Ground-state phase diagram of the Ising model on the trellis lattice

The infinite trellis lattice has sites (0,0), (0,1), repeated with periods (2,0) and (1,2), with metric R² = x² + 3y². Each site has a spin σ = ±1, and H = Σ J σᵢσⱼ, counting each pair once, with couplings labelled by symmetry class.

class | R² | example | pairs per site
1 | 3 | (0,0) to (0,1) | 1/2
2 | 4 | (1,−1) to (0,0) | 1
2′ | 4 | (0,0) to (2,0) | 1
9 | 27 | (0,−3) to (0,0) | 1/2

Bound the ground-state energy per site, E₀, for all real J₁, J₂, J₂′ and J₉.

With spatial averages C = ⟨σᵢσⱼ⟩, the energy per site is E = (1/2)J₁C₁ + J₂C₂ + J₂′C₂′ + (1/2)J₉C₉. An inequality that holds in every state of a small cluster can be averaged over all the cluster's symmetry images. That makes it a linear constraint on these moments in any configuration, periodic or not. Below, a, b, c, … are the values on a cluster's sites, in order, and brackets give the classes of their pairs.

On the equilateral triangle a (1,−1), b (0,0), c (2,0) [ab, ac in class 2; bc in 2′], ⟨(b+c−a)²⟩ = 3 − 4C₂ + 2C₂′ ≥ 1, as the sum is odd, so L₁ = 1 − 2C₂ + C₂′ ≥ 0.
On the sites of L₁, (a+b+c)² ≥ 1 gives L₂ = 1 + 2C₂ + C₂′ ≥ 0.
On the 4-site cluster a (0,0), b (0,1), c (1,2), d (1,−1) [ab in 1; bc, da in 2; cd in 9], one of a = b, b = c, c ≠ d, d = a must fail. Their failure rates obey (1 − C₁)/2 + 2(1 − C₂)/2 + (1 + C₉)/2 ≥ 1, or L₃ = 2 − C₁ − 2C₂ + C₉ ≥ 0.
On the sites of L₃, one of a = b, b ≠ c, c ≠ d, d ≠ a must fail. Their failure rates obey (1 − C₁)/2 + 2(1 + C₂)/2 + (1 + C₉)/2 ≥ 1, or L₄ = 2 − C₁ + 2C₂ + C₉ ≥ 0.
On a (0,0), b (1,−1), c (1,2), d (0,1) [da in 1; ab, cd in 2; bc in 9], one of a = b, b = c, c = d, d ≠ a must fail. Their failure rates obey 2(1 − C₂)/2 + (1 − C₉)/2 + (1 + C₁)/2 ≥ 1, or L₅ = 2 + C₁ − 2C₂ − C₉ ≥ 0.
On a (1,2), b (1,−1), c (0,0), d (0,1) [cd in 1; bc, da in 2; ab in 9], one of a = b, b ≠ c, c ≠ d, d ≠ a must fail. Their failure rates obey (1 − C₉)/2 + 2(1 + C₂)/2 + (1 + C₁)/2 ≥ 1, or L₆ = 2 + C₁ + 2C₂ − C₉ ≥ 0.

These, with the obvious 1 + C₁ ≥ 0, 1 − C₁ ≥ 0, 1 − C₂′ ≥ 0, 1 + C₉ ≥ 0 and 1 − C₉ ≥ 0, enclose a polytope with 10 vertices. As E is linear, its least value at a vertex bounds E₀ from below.

vertex | k with Lₖ = 0 | C₁ | C₂ | C₂′ | C₉ | E
I | 1, 3, 5 | 1 | 1 | 1 | 1 | (J₁ + 2J₂ + 2J₂′ + J₉)/2
II | 2, 4, 6 | −1 | −1 | 1 | −1 | (2J₂′ − J₁ − 2J₂ − J₉)/2
III | 1, 2, 3, 4 | 1 | 0 | −1 | −1 | (J₁ − 2J₂′ − J₉)/2
IV | 2, 4, 6 | 1 | −1 | 1 | 1 | (J₁ − 2J₂ + 2J₂′ + J₉)/2
V | 1, 3, 5 | −1 | 1 | 1 | −1 | (2J₂ + 2J₂′ − J₁ − J₉)/2
VI | 1, 2, 5, 6 | −1 | 0 | −1 | 1 | (J₉ − J₁ − 2J₂′)/2
VII | 3, 4 | 1 | 0 | 1 | −1 | (J₁ + 2J₂′ − J₉)/2
VIII | 1, 2 | 1 | 0 | −1 | 1 | (J₁ − 2J₂′ + J₉)/2
IX | 5, 6 | −1 | 0 | 1 | 1 | (2J₂′ + J₉ − J₁)/2
X | 1, 2 | −1 | 0 | −1 | −1 | (−J₁ − 2J₂′ − J₉)/2

Periodic structures realize these:
I: σ = +1 everywhere.
II: σ = −1 only where y ≡ 0 mod 2 (2-site cell).
III: σ = −1 only where 2x − y ≡ 0, 7 mod 8 (4-site cell).
IV: σ = −1 only where x ≡ 0 mod 2 (4-site cell).
V: σ = −1 only where x + y ≡ 0 mod 2 (4-site cell).
VI: σ = −1 only where 2x − y ≡ 0, 3 mod 8 (4-site cell).
VII: σ = −1 only where y ≡ 0, 1, 2, 3 mod 8 (8-site cell).
VIII: σ = −1 only where x ≡ 0, 1 mod 4 (8-site cell).
IX: σ = −1 only where y ≡ 0, 2, 5, 7 mod 8 (8-site cell).
X: σ = −1 only where x + 2y ≡ 0, 1 mod 4 (8-site cell).

As all 10 are realized, the bound is always exact. A realized vertex is a ground state wherever no adjacent vertex (in brackets) is lower, for example:
VIII: J₂ + 2J₂′ ≥ 0 (I), J₉ ≤ 0 (III), 2J₂′ ≥ J₂ (IV), J₁ ≤ 0 (VI).
IX: J₁ + J₂ ≥ 0 (I), J₂ + J₉ ≤ 0 (II), J₁ ≥ J₂ (IV), J₂ ≥ J₉ (V), J₂′ ≤ 0 (VI).
X: 2J₂′ ≥ J₂ (II), J₁ ≥ 0 (III), J₂ + 2J₂′ ≥ 0 (V), J₉ ≥ 0 (VI).

The last table starts from the box in which each moment has its own range, and admits the Lₖ by cluster size. It counts the region's vertices and those that a structure realizes. The searches whose results were kept took 0.4 s.

inequalities | vertices | realized | relative volume
none | 16 | 4 | 2.40
up to 3 sites | 12 | 8 | 1.20
up to 4 sites | 10 | 10 | 1.00